Cutting a C₁₄H₁₄ non-Kekulé diradical with one hexagon into fragments: lower bounds in the Hubbard model

The molecule is C₁₄H₁₄, with the SMILES [CH2]c1cc([CH2])cc(C=C(C=C)C=C)c1. Its 14 carbons, numbered in that order, have one π orbital each, and the 14 bonds are 1–2–3–4–5, 6–7–8–9–10–11, 12–13, 2–14, 4–6, 7–14 and 9–12. The Hamiltonian is H = −t Σ hᵢⱼ + U Σ nᵢ↑nᵢ↓, where hᵢⱼ = Σσ (c†ᵢσ cⱼσ + h.c.) hops along a bond. Here t = 1 and U = 12, so energies are in units of t.

We bound E₀, the lowest energy of this finite lattice model with 14 π electrons, using interacting pieces of at most six atoms.

Bounds are rounded outwards (lower ones down, upper ones up). Gaps and percentages come from the printed numbers.

From above, the best determinant found, with Sᶻ = 1, gives −2.312 and a matrix-product state of bond dimension 200 gives E₀ ≤ −3.063, with a hopping energy of −5.97. For a lower bound, put xᵢ = nᵢ − 1 and qᵢ = xᵢ²/2. Since Σxᵢ = 0, the on-site terms equal 12Σqᵢ. If H is cut into pieces, E₀ is at least the sum of their lowest eigenvalues, each taken over all electron numbers N and spins S (Anderson's bound).

Start with the bonds. Each term is shared equally among those of the 14 pieces that contain it. Like pieces share a row.

piece | how many | N, S | energy ≥
−h₁₂ + 12q₁ + 4q₂ | 2 | 2, 0 | −0.47214
−h₂₃ + 4q₂ + 6q₃ | 10 | 2, 0 | −0.70157
−h₁₀,₁₁ + 6q₁₀ + 12q₁₁ | 2 | 2, 0 | −0.42443

So E₀ ≥ −2×0.47214 − 10×0.70157 − 2×0.42443 = −8.80884. The pieces' ground states disagree: ⟨q₁₀⟩ is 0.022 in {10, 11} but 0.055 in {9, 10} (the symmetry-averaged trial state has 0.018). Moving a little of a term to the piece where it contributes the higher energy raises the sum.

The next table tunes the shares, then adds a free-electron piece that spans the whole graph (its minimum is −Σ|one-electron levels|), and then lets overlapping pieces trade terms Sᵢ·Sⱼ, xᵢxⱼ and longer hops that cancel in the sum. A piece that lies inside a larger one is dropped. A linking piece is a bond that those rings miss, with its neighbours if that makes at most six.

pieces | how many | atoms in each | equal | tuned | free piece | trades | gap/hopping energy | seconds
bonds | 14 | 2 | −8.809 | −8.479 | −8.479 | −8.479 | 91% | 1.6
stars (an atom and its neighbours) | 10 | 3–4 | −4.789 | −3.593 | −3.593 | −3.480 | 7.0% | 3.7
connected triples | 18 | 3 | −5.362 | −4.302 | −4.302 | −4.234 | 20% | 6.6
hexagons with linking pieces | 7 | 4–6 | −4.379 | −3.408 | −3.408 | −3.289 | 3.8% | 12
connected sets of four | 24 | 4 | −5.075 | −3.570 | −3.570 | −3.374 | 5.2% | 19
bonds with all their neighbours | 10 | 5 | −4.500 | −3.306 | −3.306 | −3.221 | 2.6% | 11

For the bonds with all their neighbours, the three steps remove 83%, 0% and 6% of the equal shares' gap.

Here is a whole certificate on the bonds with all their neighbours, with the shares from the column “tuned” rounded. Copies are images under the symmetries of H. A piece's slack is its mean in the symmetry-averaged trial state less its bound.

piece | copies | N, S | energy ≥ | slack
−0.47h₁₂ − 0.49h₂₃ − 0.28h₂,₁₄ − 0.19h₃₄ + 5.77q₁ + 5.59q₂ + 5.65q₃ − 0.05q₄ + 0.22q₁₄ | 2 | 5, 1/2 | −0.326 | 0.023
−0.53h₁₂ − 0.32h₂₃ − 0.59h₂,₁₄ − 0.26h₇,₁₄ + 6.23q₁ + 6.49q₂ + 0.35q₃ − 0.08q₇ + 7.1q₁₄ | 2 | 4, 1 or 6, 1 | −0.392 | 0.028
−0.13h₂,₁₄ − 0.17h₆₇ − 0.16h₇₈ − 0.31h₇,₁₄ − 0.03q₂ + 0.39q₆ + 3.44q₇ + 0.22q₈ + 3.71q₁₄ | 2 | 5, 1/2 | −0.180 | 0.024
−0.26(h₆₇ + h₇,₁₄ + h₈₉) − 0.51h₇₈ + 0.58(q₆ + q₁₄) + 5.32q₇ + 6.23q₈ − 0.08q₉ | 1 | 5, 1/2 | −0.314 | 0.040
−0.17h₇₈ − 0.34h₈₉ − 0.13(h₉,₁₀ + h₉,₁₂) − 0.04q₇ + 4.45q₈ + 3.5q₉ + 0.2(q₁₀ + q₁₂) | 1 | 4, 1 or 6, 1 | −0.174 | 0.025
−0.2h₈₉ − 0.72h₉,₁₀ − 0.15h₉,₁₂ − h₁₀,₁₁ + 0.44q₈ + 4.29q₉ + 11.81q₁₀ + 12q₁₁ − 0.01q₁₂ | 2 | 5, 1/2 | −0.515 | 0.017

So E₀ ≥ −2×0.326 − 2×0.392 − 2×0.180 − 0.314 − 0.174 − 2×0.515 = −3.314. The slacks of all copies add up to 0.249, which is this certificate's gap up to rounding, and 22% of that lies in the piece on {1, 2, 3, 7, 14} and its image. The best entry in the table of all the cuts gives −3.221 ≤ E₀ ≤ −3.063.